Quantum bond vibrations in a C₁₅H₁₁ skeleton with one five-membered ring, one six-membered ring and one eight-membered ring

In a Su–Schrieffer–Heeger model without Coulomb terms, 15 π electrons in all, each of spin ½, move on 15 carbon atoms, bonded along 1–2–3–4–5–6–1, 4–12–11–10–9–8–7–5, 10–15–14–13–11. The one-electron matrix h has −t on each of the 17 bonds, and each t is the coordinate of its own untruncated oscillator, with the potential (t − 1)²/κ and the quantum ω. In units of an unstrained bond's hopping, κ = 0.8 and ω = 0.05. Enclose the ground energy E, counted from the free oscillators' zero-point energy.

Bounds are rounded outwards (lower ones down, upper ones up), and both terms of a bond's energy are rounded so as to lower it. The tables' gaps come from the printed numbers.

At t = 1, det(x + h) = x¹⁵ − 17x¹³ + 113x¹¹ − 2x¹⁰ − 376x⁹ + 20x⁸ + 665x⁷ − 66x⁶ − 605x⁵ + 86x⁴ + 242x³ − 36x² − 24x − 2. The occupied Hückel levels are −2.378, −2.107, −1.613, −1.349, −1.129, −0.835, −0.635, 0.124, the last singly, which give −19.968. A Lewis structure that doubles 1–6, 3–4, 5–7, 8–9, 10–15, 11–12, 13–14, at t = 1.8, gives E ≤ −7·2.8 = −19.6.

At any geometry the electrons' energy is at least −tr|X|, with X = h − μ, and tr|X| ≤ tr(A + XA⁻¹X)/2 for every matrix A > 0. That is quadratic in the t's, so H lies above a set of softened harmonic oscillators. For μ = 0 and a diagonal A, each atom adds −A/2. A bond gains −ct², with c the mean of 1/A on its two atoms, and its ground energy is −c/(1 − κc) + (ω/2)(√(1 − κc) − 1).
A = 2.3, as in McClelland's bound, gives E ≥ −15·1.15 − 17(0.6667 + 0.0049) = −28.6672. Better, take A = 2.2 on the eleven atoms with two bonds and 2.6 on the four atoms with three bonds:
seven bonds of type 2–2: c = 5/11, 1 − κc = 7/11, energy −0.7143 − 0.0051
eight bonds of type 2–3: c = 60/143, 1 − κc = 95/143, energy −0.6316 − 0.0047
two bonds of type 3–3: c = 5/13, 1 − κc = 9/13, energy −0.5556 − 0.0042
So E ≥ −(11·2.2 + 4·2.6)/2 − 7·0.7194 − 8·0.6363 − 2·0.5598 = −28.5458.

From above, relaxing the bonds to t = 1 + κp, with p the bond order, moves the levels to −3.44, −3.08, −2.42, −2.00, −1.68, −1.27, −1.02, 0.16, at an elastic cost of 4.882. From the unrounded levels, that determinant gives E ≤ −24.783, and mixing in states with one phonon and one electron–hole pair gives E ≤ −24.820 (40 ms). The tables give upper minus lower bound relative to the upper bound's gain over Hückel, here 4.852. The choice A = |X|, with μ at the Fermi level, makes the inequality exact at one geometry, but here μ lies on the half-filled level, so |X| is singular. The first two rows are worked above, and the last bound is a separate certificate with a full matrix A.
A | E ≥ | gap
a number | −28.6672 | 79%
by number of bonds | −28.5458 | 77%
optimized (0.3 s) | −25.182 | 7.5%

The optimized A leaves frequencies of 0.06 to 0.83 times ω. Against the determinant it loses 0.399, 55% of that in the potential's minimum and 45% in zero-point energy, while the phonon admixture gains 0.037. Uncertified:
bonds | relaxed t | mean t in the lower bound
1–2 | 1.53 | 1.48
1–6 | 1.53 | 1.56
2–3 | 1.52 | 1.56
3–4 | 1.51 | 1.46
4–5 | 1.43 | 1.40
4–12 | 1.31 | 1.39
5–6 | 1.50 | 1.47
5–7 | 1.33 | 1.38
7–8 | 1.60 | 1.54
8–9 | 1.44 | 1.48
9–10 | 1.48 | 1.44
10–11 | 1.24 | 1.28
10–15 | 1.52 | 1.49
11–12 | 1.61 | 1.52
11–13 | 1.37 | 1.42
13–14 | 1.59 | 1.55
14–15 | 1.45 | 1.48

one change | range of relaxed t | E ≥, optimized A | E ≤ | gap
ω = 0.03 | as above | −25.110 | −24.806 | 6.3%
ω = 0.3 | as above | −25.961 | −24.970 | 20%
ω = 0.5 | as above | −26.488 | −25.065 | 28%
ω = 1 | as above | −27.657 | −25.251 | 46%
κ = 0.1 | 1.04 to 1.07 | −20.656 | −20.572 | 14%
κ = 0.2 | 1.08 to 1.14 | −21.307 | −21.177 | 11%
κ = 0.3 | 1.12 to 1.21 | −21.953 | −21.781 | 9.5%
κ = 1.2 | 1.32 to 1.95 | −27.804 | −27.282 | 7.1%
κ = 1.5 | 1.37 to 2.23 | −29.803 | −29.142 | 7.2%